Zero-point isotope shift between ⁷⁹Br³⁵Cl and ⁷⁹Br³⁷Cl

The ¹Σ⁺ state of ⁷⁹Br³⁵Cl, not rotating, is modelled in cm⁻¹ on the whole line by

H = −2.01053 d²/dx² + V, V = 23590y² + 1300y³ + 200y⁴ − 800y⁵, y = 1 − e⁻ˣ < 1.

Here x = 1.7(r − 2.159) for a bond length r in Å, and the reduced mass 24.2317 u gives the kinetic coefficient K = 2.01053. V was fitted to CCSD(T)/def2-TZVPP energies from 1.96 to 2.47 Å (rms error 0.2 cm⁻¹ about its unrounded minimum) and made to keep a single well outside that range; the rounded numbers define H.

For ⁷⁹Br³⁷Cl (reduced mass 25.1742 u) V is the same and K = 1.93526. With E(K) the lowest eigenvalue, bound Δ = E(2.01053) − E(1.93526), and the rms spread of r in ⁷⁹Br³⁵Cl. All claims are about this model, not about experiment.

Bounds, including derived ones and any figure marked "at least", are rounded outwards (lower ones down, upper ones up). Percentages of Δ come from the printed bounds, and ⟨V⟩ is the printed upper bound less the kinetic energy.

Sturm's theorem gives V ≥ 23067(y + 0.00026)² − 0.07, a Morse curve, so at each K used below

E(K) ≥ 1.00026√(23067K) − K/4 − 0.07.

This is 214.83 for ⁷⁹Br³⁵Cl and 210.78 for ⁷⁹Br³⁷Cl. The state exp(−px − be⁻ˣ) has kinetic energy Kp/2. For ⁷⁹Br³⁵Cl, p = 107.84 and b = 108.3 give 108.40778 and ⟨V⟩ ≈ 108.90774, so E ≤ 217.31552, with energy variance 0.9320. For ⁷⁹Br³⁷Cl, p = 109.94 and b = 110.4 give 106.38124 and ⟨V⟩ ≈ 106.83617, so E ≤ 213.21741, with energy variance 0.8843. From V ≥ 23000y², the next levels are at least 640.5 and 628.5. Temple's inequality subtracts 0.9320/423.18 and 0.8843/415.28, leaving the lower bounds 217.31331 and 213.21527.

Subtracting gives 1.6 ≤ Δ ≤ 6.6 with the Morse bound. But H is linear in K, so E(K) is concave, and the slope Δ/0.07527 lies between those of chords reaching a distance h further out on either side, to fictitious masses. Errors in E are then multiplied by 0.07527/h, while curvature costs more as h grows. With h = 1, the Morse formula gives E(3.01053) ≥ 262.76 and E(0.93526) ≥ 146.61, so

(262.76 − 217.31552)/1 ≤ Δ/0.07527 ≤ (213.21741 − 146.61)/1, or 3.4 ≤ Δ ≤ 5.1.

The table repeats this with three grades of bound on E, each also calculated at the fictitious masses. The last multiplies the trial state by a sextic in y (4 ms per mass), which gives [217.3147968, 217.3147969] and [213.2167173, 213.2167174] for the two real ones.

Δ from | Morse | Temple | Temple, 7 functions
subtraction | [1.6, 6.6] | [4.0959, 4.1003] | [4.0980794, 4.0980796]
h = 1 | [3.4, 5.1] | [3.6, 4.9] | [3.6, 4.9]
h = 0.3 | [3.2, 4.9] | [3.91, 4.32] | [3.91, 4.32]
h = 0.08 | [1.6, 6.5] | [4.01, 4.19] | [4.01, 4.19]
h = 0.02 | [−6, 14] | [4.04, 4.16] | [4.049, 4.149]
h = 0.004 | [−43, 51] | [4.01, 4.18] | [4.057, 4.140]

With the Morse bound, chords at h = 1 narrow the width from 122% of Δ to 41%. With Temple's, subtraction (0.11% of Δ) beats the best chords (2.9%, at h = 0.02). With 7 functions, subtraction (4.9×10⁻⁶% of Δ) beats the best chords (2.0%, at h = 0.004). The table's best ends give 4.0980794 ≤ Δ ≤ 4.0980796 cm⁻¹. The harmonic rule √23590·(√2.01053 − √1.93526) = 4.11551 is too high by at least 0.017; less the Morse term 0.07527/4 it is 4.09669, too low by at least 0.0013.

The slope dE/dK is ⟨−d²/dx²⟩. Chords to K = 2.01053 ± 0.002, with 11 functions, put it between 53.914 and 53.942, so Heisenberg's inequality gives Var x ≥ 1/(4·53.942). In the other direction, the sum rule Σₙ(Eₙ − E₀)|x₀ₙ|² = 2.01053 gives Var x ≤ 2.01053/(E₁ − E₀). From V ≥ 23100(y + 0.001)² − 2, E₂ ≥ 1064, and Lehmann's method with 10 functions proves E₁ − E₀ ≥ 431.896. Dividing by the scale 1.7 Å⁻¹, the rms spread of r in ⁷⁹Br³⁵Cl lies in [4.0045, 4.0135] pm. A grid solution has 4.0093 pm, with 0.42% of the sum rule beyond n = 1 (both uncertified). The harmonic value 3.99652 pm is too low by at least 0.0079 pm.

Gaps and ratios use the printed bounds unless stated. Intermediate decimals and uncertified values are each rounded from full precision.